How a potential on C6 polarizes the rest of 4-pyrone

4-Pyrone, C₅H₄O₂, is the planar ring O–CH–CH–C(O)–CH–CH, numbered 1 to 6 in that order, with O7 on C4. The ring atoms lie on a circle in the yz plane, with z pointing from its centre to O1 and numbers increasing from +z towards +y, and outside bonds are radial. Its bonds, and their symmetric copies, are O1–C2 = 1.34, C2–C3 = 1.36, C3–C4 = 1.47, C4–O7 = 1.23 and C–H = 1.09 Å. Ĥ is the Coulomb Hamiltonian of 8 π electrons (42 more are frozen) in 7 orbitals: π₁² π₂² π₃² π₄² of Hartree–Fock (RHF) in cc-pVDZ, and the 3 virtual π combinations closest to the STO-3G space. Its rounded integrals define a finite-basis problem, not the continuum one. Energies are in Eh, with totals counted from E(RHF) = −341.382 Eh. The Fock levels are π₁ −0.670 (66% on O1), π₂ −0.529 (44% on O7), π₃ −0.401 (26% each on C2 and C6), π₄ −0.352 (27% on O7), π₅ 0.179 (28% on C4), π₆ 0.224 (26% each on C3 and C5) and π₇ 0.413 (34% on C4). Percentages are uncertified weights of orbitals on atoms and, below, of vectors in excitations i → a of the RHF determinant (only the largest are listed).

ψ is the lowest of 260 ¹A₁ states (in C₂v), with energy E₀. Let O_b be the number of π electrons on atom b, in Löwdin-orthogonalized projections of the valence STO-3G functions. Adding −εO_a to Ĥ, where a is C6, changes ⟨O_b⟩ by εR_b to first order. Bound R_b, first when b is C2. Bounds are rounded outwards. Widths are taken from the printed bounds; other table entries, intermediate steps and diagnostics use unrounded values.

As an exception, the self-response's ratio to the uncoupled one comes from the printed numbers. Its range is rounded outwards.

R_b = 2⟨f|K⁻¹|g⟩, where K = Ĥ − E₀, and f and g are the parts of O_aψ and O_bψ orthogonal to ψ. An untimed diagonalization, then verified, supplies ψ and the gap in K ⪰ Δ for each symmetry in which f has a part:
symmetry | states | lowest state | Δ | f consists of | ‖f‖ | ‖g‖ | ⟨f, g⟩
¹A₁ | 259 | 67% π₄ → π₅ | 0.315 | 43% π₃ → π₆ and 24% π₁ → π₅ | 0.417 | 0.417 | 0.1739
¹B₂ | 230 | 64% π₄ → π₆ | 0.329 | 38% π₃ → π₅ and 26% π₁ → π₆ | 0.4257 | 0.4257 | −0.1813

For any x and y, with residuals r = f − Kx and s = g − Ky, J = ⟨f, y⟩ + ⟨x, s⟩ is off by ⟨r|K⁻¹|s⟩. As ‖2K⁻¹ − 1/Δ‖ ≤ 1/Δ, R_b lies in 2J + (⟨r, s⟩ ± ‖r‖‖s‖)/Δ, summed over symmetries (Barnsley–Robinson). With x = y = 0 this is (0.1739 ± 0.4170×0.4170)/0.315 + (−0.1813 ± 0.4257×0.4257)/0.329 ≈ [−1.11, 1.11]. Taking x = f/ω, with f's mean excitation energy ω = 0.535 and 0.513, and y likewise, gives −0.0565 + (0.009421 ± 0.09706×0.09706)/0.315 + (−0.01168 ± 0.1081×0.1081)/0.329 ≈ [−0.13, 0.01]. Later rows make J stationary in larger spaces: the span of O_cψ over all atoms c, or excitations of the determinant. Widths are relative to the uncertified R_b = −0.0774.
x and y | dimension | ms | 2J | centre shift | ± | R_b | relative width | R_a
x = y = 0 | 0 | 3 | 0 | 0.001 | 1.103 | [−1.11, 1.11] | 2870% | [0.00, 2.21]
x ∝ f, y ∝ g | 2 | 3 | −0.057 | −0.006 | 0.065 | [−0.13, 0.01] | 181% | [1.35, 1.49]
span of all O_cψ | 6 | 4 | −0.043 | −0.019 | 0.052 | [−0.12, −0.01] | 142% | [1.37, 1.48]
singles | 12 | 4 | −0.082 | 0.015 | 0.445 | [−0.52, 0.38] | 1160% | [1.17, 2.07]
up to doubles | 90 | 4 | −0.093 | 0.024 | 0.374 | [−0.45, 0.31] | 982% | [1.24, 2.00]
up to triples | 254 | 6 | −0.08 | 0.0068 | 0.0306 | [−0.104, −0.042] | 80% | [1.424, 1.486]
up to quadruples | 419 | 9 | −0.0779 | 0.002 | 0.0127 | [−0.089, −0.063] | 34% | [1.431, 1.457]
up to quintuples | 479 | 10 | −0.077408 | 0.000126 | 0.00036 | [−0.07765, −0.07692] | 0.94% | [1.43475, 1.43548]

2J is no bound off the diagonal: it is too high in the row 'x ∝ f, y ∝ g' and too low in 'singles'. The 6 vectors made from the correlated ψ give an interval 6.9 times narrower than the 90 excitations of the determinant.

For all atoms, beside the uncertified sum over uncoupled RHF orbitals:
b | bonds from C6 | ⟨f, g⟩ | uncoupled | x ∝ f, y ∝ g | span of all O_cψ | up to quintuples | first of all the trial spaces to fix the sign
C6 | 0 | 0.3552 | 1.462 | [1.35, 1.49] | [1.37, 1.48] | [1.43475, 1.43548] | x ∝ f, y ∝ g
O1 | 1 | −0.0749 | −0.105 | [−0.267, −0.191] | [−0.246, −0.193] | [−0.21840, −0.21761] | x ∝ f, y ∝ g
C5 | 1 | −0.2624 | −1.153 | [−1.14, −1.00] | [−1.12, −1.01] | [−1.08156, −1.08102] | x ∝ f, y ∝ g
C2 | 2 | −0.0073 | −0.027 | [−0.13, 0.01] | [−0.12, −0.01] | [−0.07765, −0.07692] | span of all O_cψ
C4 | 2 | 0.0028 | −0.030 | [−0.014, 0.074] | [−0.002, 0.062] | [0.03115, 0.03183] | up to triples
C3 | 3 | 0.0012 | −0.036 | [−0.05, 0.08] | [−0.04, 0.07] | [0.03117, 0.03172] | up to quadruples
O7 | 3 | −0.0146 | −0.111 | [−0.17, −0.06] | [−0.152, −0.092] | [−0.1221, −0.1208] | x ∝ f, y ∝ g

Alternation of the sign with the number of bonds provably fails at C2 and C3. The uncoupled estimate has the wrong sign at C4 and C3. By the best bounds on R_a, the self-response is 0.98 to 0.99 times the uncoupled one.